Anticommutation bounds for Ising bonds with mixed axes in a field on an edge-capped tetrahedron

With Pauli matrices X, Y, Z on 5 sites, H is the sum of
XᵢXⱼ on i–j = 1–2, 1–5, 2–5, 3–4
ZᵢZⱼ on i–j = 1–3, 1–4, 2–3, 2–4
−2Zᵢ on every site
Bound its lowest eigenvalue E₀.

Bounds, including those on the stars' eigenvalues, are rounded outwards (lower ones down, upper ones up). Percentages come from the printed bounds.

The 13 terms alone give E₀ ≥ −8×1 − 5×2 = −18. If strings P anticommute in pairs, (Σ cP)² = Σ c². Split H into such groups, and add up their minima:
  X₁X₂ − 2Z₂ ≥ −√5
  X₁X₅ − 2Z₁ ≥ −√5
  X₂X₅ − 2Z₅ ≥ −√5
  X₃X₄ − 2Z₃ ≥ −√5
  the 5 terms left, one by one, ≥ −6
So E₀ ≥ −4×√5 − 4×1 − 2 ≥ −14.945.

Halving some terms between two groups does better:
  0.5X₁X₂ − 2Z₁ ≥ −√4.25
  0.5X₁X₂ − 2Z₂ ≥ −√4.25
  0.5X₁X₅ + Z₁Z₃ ≥ −√1.25
  0.5X₁X₅ − 2Z₅ ≥ −√4.25
  0.5X₂X₅ + Z₂Z₃ ≥ −√1.25
  0.5X₂X₅ + Z₂Z₄ ≥ −√1.25
  0.5X₃X₄ − 2Z₃ ≥ −√4.25
  0.5X₃X₄ − 2Z₄ ≥ −√4.25
  Z₁Z₄ ≥ −1
So E₀ ≥ −5×√4.25 − 3×√1.25 − 1 ≥ −14.662.

Or split H into stars, each with the field on a site and half of each of its bonds. Their lowest eigenvalues are at least −3.163 for {1,2}, −3.042 for {3,4} and −2.237 for {5}, so E₀ ≥ −14.647.

From above, take a stabilizer state with Z₁ = Z₂ = Z₅ = +1 and X₃X₄ = −1. The other 9 terms average 0, as each anticommutes with one of these (X₁X₂ with Z₁, X₁X₅ with Z₁, X₂X₅ with Z₂, Z₁Z₃ with X₃X₄, Z₁Z₄ with X₃X₄, Z₂Z₃ with X₃X₄, Z₂Z₄ with X₃X₄, Z₃ with X₃X₄, …). So E₀ ≤ −3×2 − 1 = −7.

Diagonalization certifies −7.52392 ≤ E₀ ≤ −7.52391. Relative to that upper bound, the groups are 95% off, the stars 95% and the stabilizer state 7.0%. A moment bound minimizes ⟨H⟩ requiring only ⟨O†O⟩ ≥ 0, for O in the span of 1 and:
  the 15 single Paulis (14 moments after symmetry): E₀ ≥ −9.820, 31% off
  the 13 terms, knowing only which anticommute (Lovász): E₀ ≥ −14.564, 94% off
  the terms, with their true products (24 moments): E₀ ≥ −7.714, 2.5% off
  + all strings on a site or bond (57 moments): E₀ ≥ −7.52392, <0.001% off
  + products of touching terms (59 moments): E₀ ≥ −7.52392, <0.001% off
  + products of any two terms (73 moments, 0.1 s): E₀ ≥ −7.52392, <0.001% off

Uncertified means of each type of term:
term | Lovász | last relaxation | a ground state
XX | −0.276 | −0.404 | −0.404
ZZ | −0.958 | 0.013 | 0.013
Z | 0.963 | 0.596 | 0.596